Spin- and valley-polarized electrons in graphene's n = 1 Landau level at ν = 2/7 with Coulomb repulsion: bounds in the thermodynamic limit

Spin- and valley-polarized electrons are restricted to graphene's n = 1 Landau level of the infinite plane, at filling ν = 2/7. In units of the magnetic length ℓ and e²/ℓ, the potential's Fourier transform is 2πf(q)/q with f = 1, the level's form factor is F(q) exp(−q²/4) with F = 1 − (1/4) q², and a uniform background cancels the q = 0 term. Bound e, the least energy per particle of a translation-invariant state.

Bounds are rounded outwards (lower ones down, upper ones up). Gaps come from the printed numbers.

A full level has the exchange energy −X, with X = ½∫ f F² exp(−q²/2) dq ≈ 0.43083 (rounded up), and uniform Hartree–Fock has e₀ = −νX ≈ −0.1231. Fourier components b_G of the local filling add Σ b_G² U(G)/(2ν), where U is the direct minus the exchange potential. These periodic states (the crystals are triangular), averaged over translations, bound e from above. Each shows its first shells with |b_G| > 0.002, with U at the unrounded G, and r collects the other shells and the rounding.
Stripes of wave number 1.4, G ≈ 1.40, 2.80, 4.20: e₀ + (7/4)·[2·0.249²·(−0.617) + 2·0.155²·(−0.422) + 2·0.046²·(−0.257) + r] ≤ −0.298, with r ≈ −0.0021.
Electron crystal, G ≈ 1.44, 2.49, 2.88: e₀ + (7/4)·[6·0.170²·(−0.623) + 6·0.060²·(−0.479) + 6·0.036²·(−0.408) + r] ≤ −0.3366, with r ≈ −0.0005.
Two-electron bubbles, G ≈ 1.02, 1.76, 2.04: e₀ + (7/4)·[6·0.163²·(−0.431) + 6·0.029²·(−0.616) + 6·0.004²·(−0.572) + r] ≤ −0.275, with r ≈ −0.015.
Three-electron bubbles, G ≈ 0.83, 1.44, 1.66: e₀ + (7/4)·[6·0.162²·(−0.200) + 6·0.024²·(−0.623) + 6·0.009²·(−0.626) + r] ≤ −0.212, with r ≈ −0.017.

The pair projector on relative angular momentum m has the Fourier transform 4π L_m(q²) exp(−q²/2), with Laguerre's L_m. A positive-definite interaction costs at least its Hartree energy less its self-energy, which for that projector is ν − (−1)^m per particle. Pairs with even m don't occur, so their energies can be changed freely, and the others can be lowered. So add any pair energies w_m with w_m ≤ 0 for odd m and P(q) = f F² + 2q Σ w_m L_m(q²) ≥ 0 for q ≥ 0. Then e ≥ −X − (5/7) Σ_even w_m + (9/7) Σ_odd w_m.
With w₀, …, w₂ = −0.115, −0.05, 0, Σ w_m L_m(x) = −0.165 + 0.05 x, at x = q². An exact root count shows P ≥ 0, with a local minimum of 0.0063 at q ≈ 1.67. So e ≥ −0.43083 + (−5/7)·(−0.115) + (9/7)·(−0.05) ≥ −0.4130.
With w₀, …, w₄ = −0.248, −0.111, −0.047, −0.008, 0, Σ w_m L_m(x) = −0.414 + 0.229 x − 0.071 x²/2! + 0.008 x³/3!, at x = q². An exact root count shows P ≥ 0, with local minima of 0.0013 at q ≈ 1.47 and 0.020 at q ≈ 2.94. So e ≥ −0.43083 + (−5/7)·(−0.295) + (9/7)·(−0.119) ≥ −0.3732.

The table gives the best such bound, with w_m to six places, as more m are used, so its rows are separate certificates that can beat the more coarsely rounded working above. It also describes the dual optimum (uncertified): the rings where P = 0, which carry all its structure factor, and its pairs per particle in each channel, which would be 4/7 without correlations.
m ≤ | e ≥ | gap | first rings, q | pairs, m = 1, 3, … | time
0 | −0.4309 | 44% | – | – | 60 ms
2 | −0.4117 | 35% | 1.67 | 0 | 0.4 s
4 | −0.3726 | 17% | 1.48, 2.91 | 0, 0 | 0.3 s
6 | −0.3705 | 16% | 1.46, 2.68, 3.83 | 0, 0, 1.07 | 0.3 s
8 | −0.3705 | 16% | 1.46, 2.68, 3.83 | 0, 0, 1.07, 3.00 | 0.4 s
12 | −0.3702 | 16% | 1.45, 2.56, 3.29 | 0, 0, 1.25, 2.13 | 0.4 s
20 | −0.3699 | 16% | 1.44, 2.31, 2.86 | 0, 0, 1.37, 1.78 | 0.5 s
32 | −0.3699 | 16% | 1.44, 2.28, 2.80 | 0, 0, 1.37, 1.78 | 0.9 s
So −0.3699 ≤ e ≤ −0.3366, with the lower bound from the row m ≤ 20, whose own certificate isn't printed. Gaps are shares of e₀ − (−0.3366) = 0.2135, and include the trial state's error.

Other fillings, with m ≤ 20:
ν | e ≥ | e ≤ | best state tried
1/6 | −0.2992 | −0.2868 | electron crystal
1/4 | −0.3525 | −0.3263 | electron crystal
1/3 | −0.3890 | −0.3462 | electron crystal
2/5 | −0.4081 | −0.3544 | electron crystal
1/2 | −0.4262 | −0.3613 | electron crystal